Two-sided bounds on the π ionization energies of pyracylene

Pyracylene, C₁₄H₈, has the SMILES C1=Cc2ccc3C=Cc4ccc1c2c34, whose order numbers its heavy atoms. It is held planar, with these (y, z) in Å and their images under y → −y and z → −z: C1 (0.68, 2.85), C3 (−1.18, 1.44), C4 (−2.37, 0.73), C13 (0, 0.68). Hydrogens lie on the outer bisectors, with C–H = 1.09 Å. Ĥ is the Coulomb Hamiltonian of 8 of its 14 valence π electrons (84 electrons in all are frozen) in 9 orbitals: π₄² π₅² π₆² π₇² of Hartree–Fock (RHF) in 6-31G, and the lowest 5 of the 7 virtual π combinations closest to the STO-3G space. Its rounded integrals define a finite-basis problem, not the continuum one. Energies are in eV, with totals counted from E(RHF) = −534.571 Eh. The Fock levels are π₄ −10.00, π₅ −8.59 (21% each on C13 and C14), π₆ −8.50, π₇ −7.48, π₈ 2.45, π₉ 5.90 (19% each on C13 and C14), π₁₀ 6.38, π₁₁ 8.49 and π₁₂ 9.77. Percentages are uncertified weights of orbitals on atoms and, below, of vectors in excitations i → a of the RHF determinant (only the largest are listed).

ψ is the lowest of 1368 ¹Ag states (in D₂h). Bound the vertical ionization energies I₁ ≤ I₂ ≤ …, counted within each symmetry, to ²B₂g, ²Au and ²B₃u states of C₁₄H₈⁺ in the same orbitals, with trial spaces of up to n + 1 holes and n particles (1h, 2h1p, …) and sharp floors under higher levels. Bounds are rounded outwards. Widths are taken from the printed bounds; other table entries, intermediate steps and diagnostics use unrounded values.

As exceptions, the intervals for I + ε and comparisons between bounds come from the printed numbers. In the tables, the Ritz value θ₁ is an upper bound, and so is rounded up.

A converged Temple bound fixes ψ's energy at −1.7027. Counted from there, Ritz values θ_j are upper bounds on I_j. Let W be the Gram matrix of their residuals, with W₁₁ = σ₁². Let β_m be level m + 1, rounded down after an untimed diagonalization and proved by a Cholesky factorization, so that I_(m+1) ≥ β_m. If θ_m < β_m, the eigenvalues of the m×m matrix θ_j δ_jk − W_jk/√((β_m − θ_j)(β_m − θ_k)) are lower bounds on I₁ to I_m (Lehmann; Temple for m = 1).

²B₂g has 1512 states, beginning with 90% π₇ hole, 47% π₅ π₆ → π₈, 37% π₇² → π₉ and 26% π₄ π₆ → π₈, and β₁ = 14.18, β₂ = 14.94 and β₃ = 15.01. The bare π₇ hole has θ = 7.482 + 1.703, and 23% of its variance is from 2h1p terms; its largest part is 10% π₅ π₆ π₇ → π₈ π₉. At 4h3p, θ₁ = 7.482, θ₂ = 14.235, W₁₁ = 1.241, W₂₂ = 1.705 and |W₁₂| = 0.07831. Temple gives I₁ ≥ 7.482 − 1.241/(14.18 − 7.482) ≈ 7.29. For m = 2 the diagonal is 7.482 − 1.241/7.458 = 7.32 and 14.235 − 1.705/0.705 = 11.82, and the coupling 0.07831/√(7.458×0.705) = 0.0342, so I₁ ≥ 7.31 and I₂ ≥ 11.81.
space | size | ms | θ₁ | σ₁ | I₁ ≥ (m = 1) | I₁ ≥ (m = 2) | I₁ ≥ (m = 3) | I₂ without β₁
1h | 1 | 3 | 9.19 | 5.69 | 2.71 | – | – | –
2h1p | 21 | 9 | 8.57 | 4.69 | 4.64 | – | – | ≤ 15.59
3h2p | 156 | 10 | 7.56 | 1.90 | 7.01 | −378 | – | [7.08, 14.91]
4h3p | 546 | 43 | 7.49 | 1.11 | 7.29 | 7.31 | −114 | [11.81, 14.24]
5h4p | 1071 | 230 | 7.451 | 0.297 | 7.437 | 7.438 | 7.437 | [13.52, 14.20]
6h5p | 1407 | 490 | 7.4487 | 0.114 | 7.4466 | 7.4468 | 7.4468 | [14.164, 14.183]
At 3h2p, m = 2 is 700 times looser than Temple.

²Au has 1512 states, beginning with 91% π₆ hole, 42% π₅ π₇ → π₈, 37% π₅ π₇ → π₈ and 74% π₅ π₇ → π₈, and β₁ = 12.93, β₂ = 13.23 and β₃ = 13.42. The bare π₆ hole has θ = 8.496 + 1.703, and 8.4% of its variance is from 2h1p terms; its largest part is 11% π₄ π₆ π₇ → π₁₀ π₁₂. At 2h1p, Temple gives I₁ ≥ 9.955 − 4.894²/(12.93 − 9.955) ≈ 1.90.
space | size | ms | θ₁ | σ₁ | I₁ ≥ (m = 1) | I₁ ≥ (m = 2) | I₁ ≥ (m = 3)
1h | 1 | 2 | 10.20 | 5.25 | 0.09 | – | –
2h1p | 21 | 6 | 9.96 | 4.89 | 1.90 | – | –
3h2p | 156 | 12 | 8.82 | 1.65 | 8.15 | – | –
4h3p | 546 | 41 | 8.78 | 1.23 | 8.40 | 6.86 | −0.86
5h4p | 1071 | 210 | 8.733 | 0.250 | 8.717 | 8.718 | 8.718
6h5p | 1407 | 480 | 8.7313 | 0.135 | 8.7269 | 8.7272 | 8.7273
At 4h3p, m = 3 is 25 times looser than Temple.

²B₃u has 1512 states, beginning with 87% π₅ hole, 81% π₄ hole, 80% π₆ π₇ → π₈ and 68% π₆ π₇ → π₈, and β₁ = 9.77, β₂ = 12.86 and β₃ = 13.96. The bare π₅ hole has θ = 8.592 + 1.703, and 8.9% of its variance is from 2h1p terms; its largest part is 11% π₄ π₅ π₇ → π₁₀ π₁₂. At 3h2p, Temple gives I₁ ≥ 8.819 − 1.664²/(9.77 − 8.819) ≈ 5.90.
space | size | ms | θ₁ | σ₁ | I₁ ≥ (m = 1) | I₁ ≥ (m = 2) | I₁ ≥ (m = 3) | I₂ without β₁
1h | 2 | 10 | 10.30 | 5.30 | – | −16.17 | – | [−0.53, 11.71]
2h1p | 20 | 10 | 10.04 | 5.01 | – | −0.80 | – | [1.15, 10.93]
3h2p | 158 | 10 | 8.82 | 1.66 | 5.90 | 8.01 | −15.05 | [8.66, 9.92]
4h3p | 544 | 55 | 8.79 | 1.32 | 7.01 | 8.35 | 8.44 | [9.47, 9.82]
5h4p | 1074 | 280 | 8.734 | 0.247 | 8.674 | 8.718 | 8.721 | [9.748, 9.776]
6h5p | 1404 | 470 | 8.7328 | 0.152 | 8.7103 | 8.7270 | 8.7282 | [9.7691, 9.7730]
At 4h3p, m = 3 is 5.1 times as tight as Temple. At 3h2p, m = 3 is 8.2 times looser than Temple.

The best bounds, including those from β, compare with Koopmans' theorem (ε is the Fock level, as rounded) as follows, for the distinct tabulated levels enclosed to within 2 eV:
state | largest part | I | width/I | Koopmans' −ε | I + ε
1 ²B₂g | 90% π₇ hole | [7.4468, 7.4487] | 0.026% | 7.48 | [−0.0332, −0.0313]
1 ²Au | 91% π₆ hole | [8.7273, 8.7313] | 0.046% | 8.50 | [0.2273, 0.2313]
1 ²B₃u | 87% π₅ hole | [8.7282, 8.7328] | 0.053% | 8.59 | [0.1382, 0.1428]
2 ²B₃u | 81% π₄ hole | [9.77, 9.7730] | 0.031% | 10.00 | [−0.2300, −0.2270]
2 ²B₂g | 47% π₅ π₆ → π₈ | [14.18, 14.183] | 0.021% | – | –

The order of 1 ²Au and 1 ²B₃u is not decided.